Free energy of a spin-1/2 Heisenberg cluster on the Frucht graph

Quantum spins a, b, c, d, e, f, g, h, i, j, k, l of size 1/2 have H = ΣJ S·S′ = a·b + a·h + b·c + c·d + d·e + e·f + e·j + f·g + f·k + i·j + i·l + k·l + 3 (a·g + b·h + c·i + d·j + g·k + h·l). With ħ and Boltzmann's constant 1, bound F = −T ln Z at T = 3.

Bounds are rounded outwards (lower ones down, upper ones up), and the gaps between them come from the printed numbers.

There are 2¹² = 4096 states. With X = S(S + 1) = 3/4, the means mₙ of Hⁿ over them are m₁ = 0, m₂ = ΣJ²XX′/3 = (12×(3/4)² + 6×9×(3/4)²)/3 = 99/8 and, with three triangles, abh, dej and fgk, m₃ = (2/3)ΣΠ(JX) − ΣJ³XX′/6 = (2/3)(3×81/64) − (783/8)/6 = −441/32. Exact integer traces give the next ones as 6603/16, −176385/128, 5643921/256, −133340865/1024.

Adding angular momenta, b·(a + c) ≥ −1, 3 g·(a + k) ≥ −3, a·h ≥ −3/4, 3 h·(b + l) ≥ −3, d·(c + e) ≥ −1, 3 c·i ≥ −9/4, 3 d·j ≥ −9/4, f·(e + g + k) ≥ −5/4, j·(e + i) ≥ −1 and l·(i + k) ≥ −1, so H ≥ −33/2. Parallel spins give the ceiling 15/2.

Z/4096 is the mean over the spectrum of φ(x) = exp(−(1/3)x), whose derivatives alternate in sign. A Gauss, Radau or Lobatto rule replaces the spectrum by a few weighted nodes with the same first K moments. It fixes none, one or both of those two ends as nodes, and the others are the roots of an orthogonal polynomial. By Hermite's remainder it overestimates Z if it has a node at −33/2, and otherwise underestimates it.
K = 2: Radau gives (1/23) φ(−33/2) + (22/23) φ(3/4) ≈ 10.639 + 0.745, so F ≥ −32.250.
   Radau gives (50/61) φ(−33/20) + (11/61) φ(15/2) ≈ 1.4207 + 0.0148, so F ≤ −26.037.
K = 3: Lobatto gives 0.015476 φ(−33/2) + 0.8510 φ(−347/396) + 0.1335 φ(15/2) ≈ 3.7869 + 1.1397 + 0.0110, so F ≥ −29.744.
   Gauss, from the roots of 88x² + 98x − 1089, gives 0.42183 φ(−4.1184) + 0.5782 φ(3.005) ≈ 1.665 + 0.212, so F ≤ −26.842.
K = 4: Radau, from the roots of 48576x² − 11396x − 552009, gives 0.0038193 φ(−33/2) + 0.5061 φ(−3.256) + 0.4901 φ(3.490) ≈ 0.935 + 1.498 + 0.153, so F ≥ −27.804.
   Radau, from the roots of 73536x² + 290276x − 566175, gives 0.2635 φ(−5.379) + 0.6767 φ(1.431) + 0.05983 φ(15/2) ≈ 1.583 + 0.420 + 0.005, so F ≤ −27.044.
K = 5: Lobatto, from the roots of x² + 2.5515x − 8.9225, gives 0.0015257 φ(−33/2) + 0.33916 φ(−4.5238) + 0.6124 φ(1.972) + 0.04687 φ(15/2) ≈ 0.3733 + 1.5321 + 0.3174 + 0.0038, so F ≥ −27.355.
   Gauss, from the roots of x³ + 3.063x² − 29.94x − 24.12, gives 0.1259 φ(−6.897) + 0.58775 φ(−0.76108) + 0.2863 φ(4.595) ≈ 1.2545 + 0.7575 + 0.0619, so F ≤ −27.141.
K = 6: Radau, from the roots of x³ + 1.2625x² − 29.516x − 3.6623, gives 0.0004966 φ(−33/2) + 0.17881 φ(−6.0450) + 0.5840 φ(−0.1235) + 0.2367 φ(4.906) ≈ 0.1215 + 1.3412 + 0.6085 + 0.0461, so F ≥ −27.204.
   Radau, from the roots of x³ + 6.6553x² − 15.756x − 51.779, gives 0.073132 φ(−7.8233) + 0.47934 φ(−2.0541) + 0.42071 φ(3.2221) + 0.026822 φ(15/2) ≈ 0.992 + 0.951 + 0.144 + 0.002, so F ≤ −27.163.

Twenty traces took 33 s. Gaps are relative to −T ln 4096 − F, which is 2.22 at the last row's midpoint, and K = 11 is skipped.
K | F ≥ | F ≤ | gap
6 | −27.204 | −27.163 | 1.8%
7 | −27.1789 | −27.1700 | 0.40%
8 | −27.1729 | −27.1713 | 0.072%
9 | −27.17188 | −27.17162 | 0.012%
10 | −27.171704 | −27.171667 | 0.0017%
12 | −27.17167641 | −27.17167580 | 2.7×10⁻⁵%
For the lower bound at K = 6, the bond-by-bond floor −45/2 gives −27.255, and the floor −12.03 from a certified diagonalization gives −27.184.

The susceptibility has χT = tr M²e^(−H/T)/Z, with M = ΣSᶻ. The same rules bound that trace, on the spectrum weighted by M², and it is divided by the opposite bound on Z. The mean of M² over all states is ΣX/3 = 3, that of M²H is (2/9)ΣJXX′ = 15/4, and higher powers of H give 155/4, 5667/64, 74767/64, 613855/256. With K = 12:
T | F ≥ | F ≤ | χT ≥ | χT ≤
12 | −100.344 | −100.343 | 2.694 | 2.695
6 | −50.991 | −50.990 | 2.405 | 2.406
3 | −27.172 | −27.171 | 1.898 | 1.899
3/2 | −16.781 | −16.779 | 1.220 | 1.223
3/4 | −13.57 | −13.20 | 0.43 | 1.41